Ground-state bootstrap of three planar rotors with chiral coupling

The angles φⱼ have period 2π, and nⱼ = −i ∂/∂φⱼ has no cut-off. H = n₁² + n₂² + n₃² + V, with
  V = 4 sin(φ₁ − φ₃) + 4 sin(φ₁ − φ₂) − 6 cos 2φ₂ + 4 sin(φ₂ − φ₃) − 6 cos 2φ₃.
Bound the ground energy E₀ on both sides.

Bounds are rounded outwards (lower ones down, upper ones up). Gaps and growth factors come from the printed numbers.

The ground state is invariant under (φ₁, φ₂, φ₃) → (φ₁ + π, φ₂ + π, φ₃ + π) and (φ₁, φ₂, φ₃) → (−φ₁, −φ₃ + π, −φ₂ + π). For an angle θ, write i[H, θ] = 2κm with [θ, m] = i, and V′ = i[m, V]. The stationarity of m sin tθ is the recursion 2κt⟨m cos tθ m⟩ = ⟨V′ sin tθ⟩ − ½κt³⟨cos tθ⟩. For instance, at t = 1:
  θ = φ₁ − φ₃: κ = 2, m = 0.5n₁ − 0.5n₃, V′ = 4 cos(φ₁ − φ₃) + 2 cos(φ₁ − φ₂) + 2 cos(φ₂ − φ₃) − 6 sin 2φ₃
    ⟨m cos θ m⟩ = 0.75⟨cos(φ₁ + φ₃)⟩ − 0.25⟨cos(φ₁ − φ₃)⟩ + 0.25⟨sin(φ₁ − φ₂)⟩ + 0.25⟨sin(φ₂ − φ₃)⟩ + 0.5⟨sin(2φ₁ − 2φ₃)⟩ + 0.25⟨sin(2φ₁ − φ₂ − φ₃)⟩ + 0.25⟨sin(φ₁ + φ₂ − 2φ₃)⟩ − 0.75⟨cos(φ₁ − 3φ₃)⟩
  θ = 2φ₂: κ = 4, m = 0.5n₂, V′ = −2 cos(φ₁ − φ₂) + 6 sin 2φ₂ + 2 cos(φ₂ − φ₃)
    ⟨m cos θ m⟩ = 0.375 − 0.125⟨sin(φ₁ + φ₂)⟩ − 0.25⟨cos 2φ₂⟩ + 0.125⟨sin(φ₂ + φ₃)⟩ + 0.125⟨sin(φ₁ − 3φ₂)⟩ − 0.375⟨cos 4φ₂⟩ + 0.125⟨sin(3φ₂ − φ₃)⟩
  θ = φ₂ − φ₃: κ = 2, m = 0.5n₂ − 0.5n₃, V′ = 2 cos(φ₁ − φ₃) − 2 cos(φ₁ − φ₂) + 6 sin 2φ₂ + 4 cos(φ₂ − φ₃) − 6 sin 2φ₃
    ⟨m cos θ m⟩ = −0.25⟨sin(φ₁ − φ₃)⟩ − 0.25⟨sin(φ₁ − φ₂)⟩ + 1.5⟨cos(φ₂ + φ₃)⟩ − 0.25⟨cos(φ₂ − φ₃)⟩ + 0.25⟨sin(φ₁ + φ₂ − 2φ₃)⟩ + 0.25⟨sin(φ₁ − 2φ₂ + φ₃)⟩ − 0.75⟨cos(3φ₂ − φ₃)⟩ + 0.5⟨sin(2φ₂ − 2φ₃)⟩ − 0.75⟨cos(φ₂ − 3φ₃)⟩

For a real periodic F, H is the local energy ε = (H exp F)/exp F plus a positive form in the operators ∂ⱼ − ∂ⱼF. Take
  F = −0.6 sin(φ₁ − φ₃) − 0.6 sin(φ₁ − φ₂) + 0.6 cos 2φ₂ − 0.5 sin(φ₂ − φ₃) + 0.6 cos 2φ₃
  ∂₁F = −0.6 cos(φ₁ − φ₃) − 0.6 cos(φ₁ − φ₂)
  ∂₂F = 0.6 cos(φ₁ − φ₂) − 1.2 sin 2φ₂ − 0.5 cos(φ₂ − φ₃)
  ∂₃F = 0.6 cos(φ₁ − φ₃) + 0.5 cos(φ₂ − φ₃) − 1.2 sin 2φ₃
  ε = −2.41 + 0.72 sin(φ₁ + φ₂) + 0.72 sin(φ₁ + φ₃) + 0.3 cos(φ₁ − φ₃) + 2.8 sin(φ₁ − φ₃) − 0.3 cos(φ₁ − φ₂) + 2.8 sin(φ₁ − φ₂) − 3.6 cos 2φ₂ − 0.36 cos(φ₂ − φ₃) + 3 sin(φ₂ − φ₃) − 3.6 cos 2φ₃ − 0.36 cos(2φ₁ − 2φ₃) − 0.36 cos(2φ₁ − φ₂ − φ₃) − 0.36 cos(2φ₁ − 2φ₂) − 0.3 cos(φ₁ + φ₂ − 2φ₃) − 0.72 sin(φ₁ − 3φ₃) + 0.3 cos(φ₁ − 2φ₂ + φ₃) − 0.72 sin(φ₁ − 3φ₂) + 0.72 cos 4φ₂ − 0.6 sin(3φ₂ − φ₃) − 0.25 cos(2φ₂ − 2φ₃) − 0.6 sin(φ₂ − 3φ₃) + 0.72 cos 4φ₃
A sum of squares proves ε ≥ −13.7, so E₀ ≥ −13.7.

At level L, an operator O combines products of up to L of V's exponentials, and of up to L − 1 with one nⱼ. Every state has ⟨O†O⟩ ≥ 0, and the ground state is stationary and has ⟨O†[H, O]⟩ ≥ 0 too. The least and greatest ⟨H⟩ that they allow bound E₀, by exactly checked semidefinite duals. The gap is from the lower bound to the best trial energy, relative to the zero-point energy, E₀ − min V ≈ 8.77.

L | operators | lower, from ⟨O†O⟩ alone | lower | upper | gap | seconds
1 | 14 | −12.56 | −12.37 | none | 0.066 | 0.1
2 | 84 | −11.811 | −11.7984 | −5.48 | 6.8×10⁻⁴ | 20

Trial states give E₀ ≤ −11.68 (a product state) and E₀ ≤ −11.7924 (all |nⱼ| ≤ 9). With constraints left out at level 2:

restriction | lower | distance from the best trial energy grows by
no exponential multiplies an nⱼ | −11.875 | ×14
no new operator uses φ₁ − φ₃ or φ₁ − φ₂ | −11.92 | ×21
no new operator uses 2φ₂ or 2φ₃ | −11.98 | ×31

The constraints bound other means too. The last two columns are uncertified.

mean of | certified at level 2, with ⟨H⟩ ≤ the trial energy | an optimum of ⟨O†O⟩ ≥ 0 at level 1 | product state
sin(φ₁ − φ₂) | [−0.8099, −0.8068] | −0.78 | −0.79
sin(φ₂ − φ₃) | [−0.2771, −0.2733] | −0.29 | −0.27
cos 2φ₂ | [0.6863, 0.6898] | 0.69 | 0.70
n₁² | [0.856, 0.874] | 0.72 | 0.89

The harmonic approximation min V + ½Σω, with min V ≈ −20.560 and ω ≈ 3.58, 7.56, 7.65, gives −11.165, which is provably too high.